Delsarte–Yudin and Cohn–Woo three-point bounds for 14 axes on ℝP⁷ with the Coulomb repulsion 1/r

N = 14 undirected axes in ℝ⁸ act as classical particles. Two at an angle θ have the distance r = sin θ. The energy E sums 1/r over all 91 pairs, and E₀ is its minimum.

Bounds are rounded outwards (lower ones down, upper ones up). The percentages that pairs and triples leave or close come from the printed bounds.

With t = cos²θ, a pair has f(t) = 1/(1 − t)^(1/2). The zonal polynomials of ℝP⁷ are P₁ = (8t − 1)/7, P₂ = (40t² − 20t + 1)/21, P₃ = (896t³ − 840t² + 180t − 5)/231, P₄ = (3840t⁴ − 5376t³ + 2240t² − 280t + 5)/429, … By the addition theorem, each structure factor S_k = 1 + (1/7) Σ_pairs P_k(t) is a sum of squares. For h = Σ c_k P_k,
E = 98 c₀ − 7 h(1) + Σ_pairs (f − h) + 7 Σ_(k≥1) c_k S_k,
so E₀ ≥ 98 c₀ − 7 h(1) if h ≤ f and c₁, c₂, … ≥ 0.

Where should h touch f? The uniform moments are ⟨t^j⟩ = 1/8, 3/80, … If S₁ to S_m vanished, a particle's 13 partners would have Σ t^j = 14⟨t^j⟩ − 1 = 3/4, −19/40, … up to j = m. Rule m, the Gauss or Radau quadrature for these sums, puts w partners at each root t of a polynomial. As f's derivatives are nonnegative, its Hermite interpolant there is an h ≤ f. Each has c_k ≥ 0, and proves E₀ ≥ 7 Σ w f. The last column is the rule's own 1 + Σ w P_(m+1)(t), which no real configuration can make negative. All entries are calculated from the unrounded t and w.
m | polynomial | t (w) | f(t) | lower bound | S_(m+1)
1 | 52t − 3 | 0.058 (13) | 1.030 | 93.7443 | 0.99
At m = 2, the rule has a root outside (0, 1). Rule 1 has S₃ = 1.2, S₄ = 0.86, S₅ = 1.1, S₆ = 0.94, S₇ = 1.0, and nothing negative up to k = 12, so by duality those degrees add nothing.

The tangent at t = 0.05 is, to 7 decimals,
h = 1.0259784 + 0.5399886(t − 0.05)
= 0.9989789 + 0.5399886t
= 1.0664775 + 0.47249 P₁.
Here f − h = (t − 0.05)² f⁽²⁾(ξ)/2 ≥ 0, h(1) = 1.5389675 and E₀ ≥ 93.742.

Rule 1 needs equiangular axes with Σ_z (x·z)(z·y) = (7/4) x·y. Among the 12 triangles on a pair, positive minus negative products of cosines would number (−1/4)/√t = −1.0408, so 5.4796 would be positive, which isn't an integer. About one particle, each of its partners would see others at azimuthal cosines 0.194 (×5.48), −0.316 (×6.52), so (from the unrounded values) their structure factors on S⁶ would start 0, 0, 1.25, 0.94, 1.01, 1.21.

For three distinct particles x, y, z let u = x·y, v = x·z, p = y·z − uv and q = (1 − u²)(1 − v²). The zonal polynomials of the azimuths about x become Q₀ = 1, Q₁ = p, Q₂ = (7p² − q)/6, Q₃ = (3p³ − pq)/2, Q₄ = (33p⁴ − 18p²q + q²)/16, Q₅ = (143p⁵ − 110p³q + 15pq²)/48, … Averaged over triples, for i, j of the parity of k, M_k[i, j] = 12⟨u^i v^j Q_k⟩ + ⟨u^(i+j) (1 − u²)^k⟩ is positive semidefinite, by the same addition theorem, and the Gram determinant requires q ≥ p². A semidefinite program adds this up to total degree D, and interval arithmetic verifies its bound (D = 20 lost precision and is left out).
D | moments | nearest shells t (w) with w > 0.06, uncertified | lower bound | seconds
8 | 14 | 0.06 (13) | no gain | 0.2
12 | 33 | 0.06 (13) | no gain | 0.3
16 | 63 | 0.06 (13) | no gain | 0.6

The best of 1000 numerical descents has, numerically, 2 kinds of site (8 + 6). Its pairs lie at t = 0 (×3), 0.015 (×12), 0.053 (×12), 0.057 (×24), 0.063 (×12), 0.080 (×24), 0.100 (×4), where f = 1.000, 1.007, 1.028, 1.030, 1.033, 1.042, 1.054 (at the unrounded t). Its verified energy gives 93.7443 ≤ E₀ ≤ 93.7687. Random positions average 98.871, so the correlation energy (the amount that the upper bound saves) is 5.102. Pairs alone leave 0.48% of the correlation energy. Triples close 0% of that at D = 8, 0% at D = 12 and 0% at D = 16, leaving 0.48%.